Two coupled potential curves

(a) A particle on the line with two internal states has H = −d²/dx² + [[V₁, C], [C, V₂]] (ħ²/2m = 1), with V₁ = x² + 4x, V₂ = x² − x and C = 3. Enclose its lowest energy E₀.
(b) As in (a), with V₂ = x² − x + 1.

Bounds are rounded outwards (lower ones down, upper ones up). Gaps and percentages come from the rounded numbers as printed.

(a) Each channel obeys −d²/dx² ≥ W′ − W² with a W of its own. So with Uᵢ = Vᵢ + Wᵢ′ − Wᵢ², H ≥ E if U₁ > E and (U₁ − E)(U₂ − E) ≥ C² everywhere.

The uncoupled oscillators' W₁ = x + 2 and W₂ = x − 1/2 give the constants −3 and 3/4, so E₀ ≥ −9/8 − √((15/8)² + 9) = −9/8 − 3√89/8 > −4.663.

Take W₁ = W₂ = 2x/3 + 1, and E = −13/3. Then
  U₁ − E = 5x²/9 + 8x/3 + 4 = (4/9)(x + 3)² + x²/9
  U₂ − E = 5x²/9 − 7x/3 + 4
  (U₁ − E)(U₂ − E) − C² = 25x⁴/81 + 5x³/27 − 16x²/9 + 4x/3 + 7 = (x + 21/10)²[(25/81)(x − 9/5)² + 400/777] + (121/9324)(x − 273/55)²
so E₀ ≥ −13/3 > −4.334.

Upper bound. Put exp(−a(x − bᵢ)²/2) in channel i, with overlap exp(−a(b₁ − b₂)²/4). For a = 1, b₁ = −7/4 and b₂ = −5/4, the channels' energies are 1/2 + 1/2 − 63/16 = −47/16 and 1/2 + 1/2 + 45/16 = 61/16, and their coupling is 3e^(−1/16). So E₀ ≤ 7/16 − √((27/8)² + 9e^(−1/8)) < −3.959.

So −4.334 ≤ E₀ ≤ −3.959, a gap of 42% of the height above the lower adiabatic curve's minimum (0.900). Numerically (uncertified) E₀ ≈ −3.9686. On the same scale the lower bounds −4.663 and −4.334 miss it by 77% and 41%, and the upper by 1.1%.

(b) The uncoupled oscillators' W₁ = x + 2 and W₂ = x − 1/2 give the constants −3 and 7/4, so E₀ ≥ −5/8 − √((19/8)² + 9) = −5/8 − √937/8 > −4.452.

Take W₁ = W₂ = 5x/8 + 5/4, and E = −17/4. Then
  U₁ − E = 39x²/64 + 39x/16 + 53/16 = (39/64)(x + 2)² + 7/8
  U₂ − E = 39x²/64 − 41x/16 + 69/16
  (U₁ − E)(U₂ − E) − C² = 1521x⁴/4096 − 39x³/512 − 819x²/512 + 259x/128 + 1353/256 = (1521/4096)(x² − 4x/39 − 8/3)² + (193/512)(x + 466/193)² + 22083/49408
so E₀ ≥ −17/4 = −4.25.

For a = 1, b₁ = −7/4 and b₂ = −5/4, the channels' energies are 1/2 + 1/2 − 63/16 = −47/16 and 1/2 + 1/2 + 61/16 = 77/16, and their coupling is 3e^(−1/16). So E₀ ≤ 15/16 − √((31/8)² + 9e^(−1/8)) < −3.853.

So −4.250 ≤ E₀ ≤ −3.853, a gap of 43% of the height above the lower adiabatic curve's minimum (0.926). Numerically (uncertified) E₀ ≈ −3.8659. On the same scale the lower bounds −4.452 and −4.250 miss it by 63% and 41%, and the upper by 1.4%.